Consistent marginals for the spin-(½, 1) Heisenberg dimerized J₁–J₂ chain with a field along z and a staggered field along x

Each cell n ∈ ℤ has spins aₙ and bₙ of lengths ½ and 1 (ħ = 1), and

H = Σₙ [aₙ·bₙ − bₙ·aₙ₊₁ + 1.5 (aₙ·aₙ₊₁ + bₙ·bₙ₊₁) − aᶻₙ − bᶻₙ + 0.1 aˣₙ − 0.1 bˣₙ].

Bound the ground-state energy per cell, e, by requiring a cluster's density matrix to look translation invariant.

Gaps and percentages come from the printed, rounded numbers, unless stated otherwise.

On the consecutive sites b₁, a₂, b₂, a₃, b₃ (written b₁…b₃), sharing each term equally among its copies gives

K = (1/2) (a₂·b₂ + a₃·b₃) − (1/2) (b₁·a₂ + b₂·a₃ + aᶻ₂ + aᶻ₃) + (3/2) a₂·a₃ + (3/4) (b₁·b₂ + b₂·b₃) − (1/3) (bᶻ₁ + bᶻ₂ + bᶻ₃) + (1/20) (aˣ₂ + aˣ₃) − (1/30) (bˣ₁ + bˣ₂ + bˣ₃),

whose translates add up to H. The lowest of the 108 levels of K is −4.3373. So e ≥ −4.338 (bounds are verified and rounded outwards). Averaged over translations, the true state has the same reduced density matrix (marginal) on b₁a₂b₂ and b₂a₃b₃, and minimizing ⟨K⟩ under that condition raises the bound to −4.012. To see what matters, each row below requires one more operator to have the same mean on all its copies in the cluster. Each was picked for its gain and simplicity, from up to 13 tried at that step. Any last rows that gained almost nothing are left out.

operator | copies' means in the previous optimal density matrix | e ≥ | part of the full gain so far | lost if only this row is dropped (from unrounded values)
bᶻₙ | 0.74, −0.49, 0.68 | −4.093 | 75% | 77%
bˣₙ | 0.69, −0.46, 0.65 | −4.069 | 83% | 8%
(bᶻₙ)² | 0.53, 0.63, 0.55 | −4.06101 | 85% | 2%
aₙ·bₙ | −0.537, −0.604 | −4.056 | 87% | 2%
bₙ·aₙ₊₁ | 0.430, 0.446 | −4.049 | 89% | 2%

The multipliers of these conditions add terms that cancel between translates. Rounded, they give the certificate

K′ = 0.68 a₂·b₂ + 0.32 a₃·b₃ − 1.32 b₁·a₂ + 0.32 b₂·a₃ + 1.5 a₂·a₃ + 0.75 b₁·b₂ + 0.75 b₂·b₃ − 0.5 aᶻ₂ − 0.5 aᶻ₃ − 0.18 bᶻ₁ − 0.62 bᶻ₂ − 0.2 bᶻ₃ + 0.05 aˣ₂ + 0.05 aˣ₃ − 0.02 bˣ₁ − 0.06 bˣ₂ − 0.02 bˣ₃ − 0.04 (bᶻ₁)² + 0.08 (bᶻ₂)² − 0.04 (bᶻ₃)².

The lowest of the 108 levels of K′ is −4.0521. So e ≥ −4.053. The last row's −4.049 uses the multipliers before rounding, and the full −4.012 uses all the conditions, in separate certificates.

Matrix-product states of bond dimension χ give e ≤ −3.438 (χ = 2), −3.617 (χ = 4), −3.654 (χ = 8), −3.664 (χ = 16) and −3.665 (χ = 32). The best product state found has −2.998, so the correlation energy is about 0.667. The table's three lower bounds impose no condition, equal means for the terms of H, and equal marginals. The gap from the third to −3.665 is given relative to the correlation energy.

best cluster tried of each length | states | no condition | terms of H | marginals | gap | time
a₁…b₂ | 36 | −4.687 | −4.687 | −4.687 | 153% | 0.4 s
b₁…b₃ | 108 | −4.338 | −4.056 | −4.012 | 52% | 0.2 s
b₁…a₄ | 216 | −4.322 | −3.885 | −3.832 | 25% | 1 s

Hence −3.832 ≤ e ≤ −3.665. The lower bound comes from the marginals on b₁…a₄, by a separate certificate that is not printed. On b₁…a₄, operators outside H close 24% of the gap left at −3.885.

uncertified mean (a selection) | optimum on 5 spins | on 6 | trial state
aₙ·bₙ | −0.539 | −0.629 | −0.616
bₙ·aₙ₊₁ | 0.442 | 0.465 | 0.467
aₙ·aₙ₊₁ | −0.537 | −0.382 | −0.346
bₙ·bₙ₊₁ | −1.433 | −1.361 | −1.277
aᶻₙ | 0.029 | 0.048 | 0.061
bᶻₙ | 0.047 | 0.074 | 0.086
aˣₙ | −0.003 | −0.004 | −0.004
bˣₙ | 0.005 | 0.006 | 0.006

The optimum has entropy 1.57 bits on b₁…b₃ but 2.41 on b₁a₂b₂, a drop that no translation-invariant state can have. On b₁…a₄ the drop is 0.45 bits.